Density-matrix bounds for nitrous acid (HONO) as the N–O1 bond stretches, (4e, 4o)

The model geometry is planar Cs, with these bond lengths in Å: N–O1 1.34; N–O2 1.18; O1–H 0.98. Angles: O2–N–O1 114°, H–O1–N 106°. Dihedral: H–O1–N–O2 0°. From there N–O1 is set to r = 1.1, 1.34, 1.6, 1.9, 2.3, 2.7 and 3.4 Å, the pieces moving rigidly. At each point H is the Coulomb Hamiltonian of 4 electrons in the 4 natural orbitals of a ¹A′ CASSCF/cc-pVDZ solution, with 10 inner orbitals (9 a′, 1 a″) kept full. This finite model is defined by its integrals in double precision, and its lower bounds say nothing about the continuum.

Orbitals at 1.34 Å (Cs labels; main atomic weights):
1 (a′): σ(N–O1); O1 2p 54%, N 2p 38%
2 (a″): π(N–O2); O2 2p 61%, N 2p 36%
3 (a″): π*(N–O2); N 2p 56%, O2 2p 38%
4 (a′): σ*(N–O1); N 2p 40%, O1 2p 33%

E(r) is H's lowest singlet eigenvalue, in millihartree (mEh) from −204.659 hartree. The correlation energy will mean its depth below the restricted Hartree–Fock solution of H that is reached from Φ, the closed-shell determinant of these orbitals with most weight in that state. How do the lower bounds hold up along this path, and do MP2 or coupled cluster fall below them?

Energy bounds are rounded outwards (lower ones down, upper ones up), and MP2, CCSD and CCSD(T) energies towards E. The bounds' gaps, and the percentages that follow, come from the printed numbers, and are rounded up where marked ≤.

⟨H⟩ is linear in the one- and two-electron density matrices (the moments), so its minimum under conditions that every state obeys is a lower bound, here certified in interval arithmetic. The minimizing moments are called the optimum. With annihilators a, occupations n = a†a and their total N, ⟨B†B⟩ ≥ 0 for any linear combination B of monomials aa (D), a†a† (Q) or a†a (G). For aaa (T1) or a†aa (T2), the three-electron terms cancel in ⟨B†B + BB†⟩ ≥ 0. The moments are spin-invariant, and obey the sum rules ⟨X(N − 4)⟩ = ⟨XS_z⟩ = 0 for X = 1 or a†a.

Full CI gives the trial state Ψ (¹A′), which is numerically exact, so the gaps below are the lower bounds' own slack.
r | natural occupations | weight of Φ | correlation energy | E ≤
1.1 Å | 1.99 1.93 0.07 0.01 | 0.96 | 47.7 | 11.163
1.34 Å | 1.97 1.91 0.09 0.03 | 0.94 | 69.7 | −69.911
1.6 Å | 1.91 1.90 0.10 0.09 | 0.91 | 92.7 | −60.069
1.9 Å | 1.90 1.76 0.24 0.10 | 0.83 | 128 | −39.904
2.3 Å | 1.90 1.46 0.54 0.10 | 0.69 | 187 | −27.413
2.7 Å | 1.90 1.24 0.76 0.10 | 0.59 | 238 | −23.451
3.4 Å | 1.90 1.07 0.93 0.10 | 0.51 | 294 | −21.637

Lower bounds, with each gap as a share of the correlation energy:
r | DQ | DQG | DQG+T1 | DQG+T1+T2
1.1 Å | 3.43 (16%) | 10.925 (0.50%) | 11.153 (0.021%) | 11.161 (≤ 0.0042%)
1.34 Å | −106.3 (52%) | −71.253 (1.9%) | −69.982 (0.10%) | −69.921 (0.014%)
1.6 Å | −118.5 (63%) | −61.798 (1.9%) | −60.278 (0.23%) | −60.102 (0.036%)
1.9 Å | −94.8 (43%) | −41.556 (1.3%) | −40.243 (0.26%) | −39.935 (0.024%)
2.3 Å | −76.3 (26%) | −28.734 (0.71%) | −27.782 (0.20%) | −27.431 (0.0096%)
2.7 Å | −75.2 (22%) | −24.383 (0.39%) | −23.710 (0.11%) | −23.456 (0.0021%)
3.4 Å | −79.5 (20%) | −22.200 (0.19%) | −21.735 (0.033%) | −21.638 (≤ 0.00035%)
mean seconds | 0.01 | 0.02 | 0.02 | 0.05

Next is the DQG optimum, uncertified. An eigenvalue is the least value of a condition's mean square over B with coefficients of norm 1 (– if above −10⁻⁵).
r | DQG gap | largest difference from Ψ's occupations | T1 eigenvalue | T2 eigenvalue | gap closed by T1
1.1 Å | 0.238 | 0.0002 | −0.00041 | −0.00074 | 96%
1.34 Å | 1.342 | 0.0010 | −0.0032 | −0.0056 | 95%
1.6 Å | 1.729 | 0.0018 | −0.0066 | −0.012 | 88%
1.9 Å | 1.652 | 0.0026 | −0.011 | −0.018 | 79%
2.3 Å | 1.321 | 0.0030 | −0.0095 | −0.016 | 72%
2.7 Å | 0.932 | 0.0055 | −0.0072 | −0.013 | 72%
3.4 Å | 0.563 | 0.0047 | −0.011 | −0.017 | 83%

At 1.34 Å, Ψ has the leading weights |2200⟩ 0.941, |2020⟩ 0.045, |0202⟩ 0.013 (digits are occupations of that point's natural orbitals, in order). The DQG optimum violates T1, for example on orbitals 1 [σ(N–O1)], 2 [π(N–O2)], 3 [π*(N–O2)] and 4 [σ*(N–O1)]. Take B₁ = a₄↓a₄↑a₂↑ and B₂ = a₄↑a₃↓a₁↑ (braces are anticommutators).
rounded mean of | Ψ | DQG
{B₁†, B₁} = n₂↑n₄↑n₄↓ + (1−n₂↑)(1−n₄↑)(1−n₄↓) = 1 − n₂↑ − n₄↑ − n₄↓ + n₂↑n₄↑ + n₂↑n₄↓ + n₄↑n₄↓ | 0.0572 | 0.0556
{B₂†, B₂} = n₁↑n₃↓n₄↑ + (1−n₁↑)(1−n₃↓)(1−n₄↑) | 0.0003 | 0.0000
{B₁†, B₂} = −[n₄↑ + (1−n₄↑)]a†₂↑a†₄↓a₃↓a₁↑ = −a†₂↑a†₄↓a₃↓a₁↑ | −0.0037 | −0.0076
In the last column B₂ has a mean square of about zero, which by Cauchy–Schwarz leaves no room for such a cross term. For B = B₁ + 5B₂, ⟨B†B + BB†⟩ = 0.0556 + 25×0.0000 − 10×0.0076 = −0.0204, against 0.0277 in Ψ. Alone, this 2×2 block gives E ≥ −70.588, closing 50% of the gap.

That optimum also violates T2, for example on orbitals 1 [σ(N–O1)], 2 [π(N–O2)], 3 [π*(N–O2)] and 4 [σ*(N–O1)]. Take B₁ = a†₂↑a₃↑a₁↑ and B₂ = a†₃↓a₄↓a₃↑.
rounded mean of | Ψ | DQG
{B₁†, B₁} = n₁↑(1−n₂↑)n₃↑ + (1−n₁↑)n₂↑(1−n₃↑) = n₂↑ − n₁↑n₂↑ + n₁↑n₃↑ − n₂↑n₃↑ | 0.0577 | 0.0556
{B₂†, B₂} = n₃↑(1−n₃↓)n₄↓ + (1−n₃↑)n₃↓(1−n₄↓) | 0.0008 | 0.0000
{B₁†, B₂} = −[n₃↑ + (1−n₃↑)]a†₁↑a†₃↓a₄↓a₂↑ = −a†₁↑a†₃↓a₄↓a₂↑ | −0.0037 | −0.0076
In the last column B₂ has a mean square of about zero, which by Cauchy–Schwarz leaves no room for such a cross term. For B = B₁ + 5B₂, ⟨B†B + BB†⟩ = 0.0556 + 25×0.0000 − 10×0.0076 = −0.0204, against 0.0407 in Ψ. Alone, this 2×2 block gives E ≥ −70.915, closing 25% of the gap.

At 1.6 Å, where the DQG gap is largest in mEh, Ψ has the leading weights |2200⟩ 0.909, |2020⟩ 0.048, |0202⟩ 0.040. The DQG optimum violates T1, for example on orbitals 1 [σ(N–O1)], 2 [π(N–O2)], 3 [π*(N–O2)] and 4 [σ*(N–O1)]. Take B₁ = a₃↓a₃↑a₁↑ and B₂ = a₄↓a₃↑a₂↑.
rounded mean of | Ψ | DQG
{B₁†, B₁} = n₁↑n₃↑n₃↓ + (1−n₁↑)(1−n₃↑)(1−n₃↓) = 1 − n₁↑ − n₃↑ − n₃↓ + n₁↑n₃↑ + n₁↑n₃↓ + n₃↑n₃↓ | 0.0878 | 0.0849
{B₂†, B₂} = n₂↑n₃↑n₄↓ + (1−n₂↑)(1−n₃↑)(1−n₄↓) | 0.0006 | 0.0000
{B₁†, B₂} = [n₃↑ + (1−n₃↑)]a†₁↑a†₃↓a₄↓a₂↑ = a†₁↑a†₃↓a₄↓a₂↑ | 0.0071 | 0.0143
In the last column B₂ has a mean square of about zero, which by Cauchy–Schwarz leaves no room for such a cross term. For B = B₁ − 4B₂, ⟨B†B + BB†⟩ = 0.0849 + 16×0.0000 − 8×0.0143 = −0.0295, against 0.0406 in Ψ. Alone, this 2×2 block gives E ≥ −60.828, closing 56% of the gap.

At 3.4 Å, Ψ has the leading weights |2200⟩ 0.509, |2020⟩ 0.440, |0202⟩ 0.027. The DQG optimum violates T1, for example on orbitals 1 [π(N–O2)], 2 [σ(N–O1)], 3 [σ*(N–O1)] and 4 [π*(N–O2)]. Take B₁ = a₄↓a₂↑a₁↑ and B₂ = a₄↓a₃↑a₁↑.
rounded mean of | Ψ | DQG
{B₁†, B₁} = n₁↑n₂↑n₄↓ + (1−n₁↑)(1−n₂↑)(1−n₄↓) = 1 − n₁↑ − n₂↑ − n₄↓ + n₁↑n₂↑ + n₁↑n₄↓ + n₂↑n₄↓ | 0.000 | 0.000
{B₂†, B₂} = n₁↑n₃↑n₄↓ + (1−n₁↑)(1−n₃↑)(1−n₄↓) | 0.000 | 0.000
{B₁†, B₂} = [n₁↑n₄↓ − (1−n₁↑)(1−n₄↓)]a†₂↑a₃↑ = −(1 − n₁↑ − n₄↓)a†₂↑a₃↑ | 0.000 | 0.005
In the last column B₁ has a mean square of about zero, which by Cauchy–Schwarz leaves no room for such a cross term. For B = B₁ − B₂, ⟨B†B + BB†⟩ = 0.000 + 0.000 − 2×0.005 = −0.010, against 0.000 in Ψ. Alone, this 2×2 block gives E ≥ −22.149, closing 9.1% of the gap.

MP2, CCSD (iterated from the CISD amplitudes) and CCSD(T) are floating-point values for the same H, on the restricted Hartree–Fock solution that Φ relaxes to. A value below a lower bound is marked with the first rung that shows it. A ? means that the printed bounds do not decide. Unmarked values lie above E.
r | HOMO–LUMO gap (hartree) | MP2 | CCSD | CCSD(T)
1.1 Å | 0.82 | 28.8 | 11.164 | 11.158 < DQG+T1+T2
1.34 Å | 0.80 | −42.6 | −69.894 | −69.924 < DQG+T1+T2
1.6 Å | 0.73 | −21.2 | −60.087 ? | −60.141 < DQG+T1+T2
1.9 Å | 0.54 | 18.4 | −40.101 < DQG+T1+T2 | −40.18 < DQG+T1+T2
2.3 Å | 0.35 | 57.7 | −27.82 < DQG+T1 | −27.92 < DQG+T1
2.7 Å | 0.26 | 70.8 | −23.91 < DQG+T1 | −23.96 < DQG+T1
3.4 Å | 0.18 | 41.6 | −22.06 < DQG+T1 | −22.04 < DQG+T1
CCSD(T) is below this H's exact energy at 1.1 Å, 1.34 Å, 1.6 Å, 1.9 Å, 2.3 Å, 2.7 Å and 3.4 Å, at 2.7 Å by at least −23.456 − (−23.96) = 0.504 mEh (0.21% of the correlation energy). CCSD is below this H's exact energy at 1.9 Å, 2.3 Å, 2.7 Å and 3.4 Å, at 2.7 Å by at least −23.456 − (−23.91) = 0.454 mEh (0.19% of the correlation energy).

One point's lower bound and another's upper bound enclose E(3.4 Å) − E(1.34 Å), which the trial energies put at 48.274.
conditions | at least | at most | width over that
DQG | −22.200 − (−69.911) = 47.711 | −21.637 − (−71.253) = 49.616 | 3.9%
DQG+T1 | −21.735 − (−69.911) = 48.176 | −21.637 − (−69.982) = 48.345 | 0.35%
DQG+T1+T2 | −21.638 − (−69.911) = 48.273 | −21.637 − (−69.921) = 48.284 | 0.023%
DQG proves that 1.34 Å is the lowest of these points in this orbital space, whereas DQ cannot rule out 1.6 Å, 1.9 Å, 2.3 Å, 2.7 Å or 3.4 Å.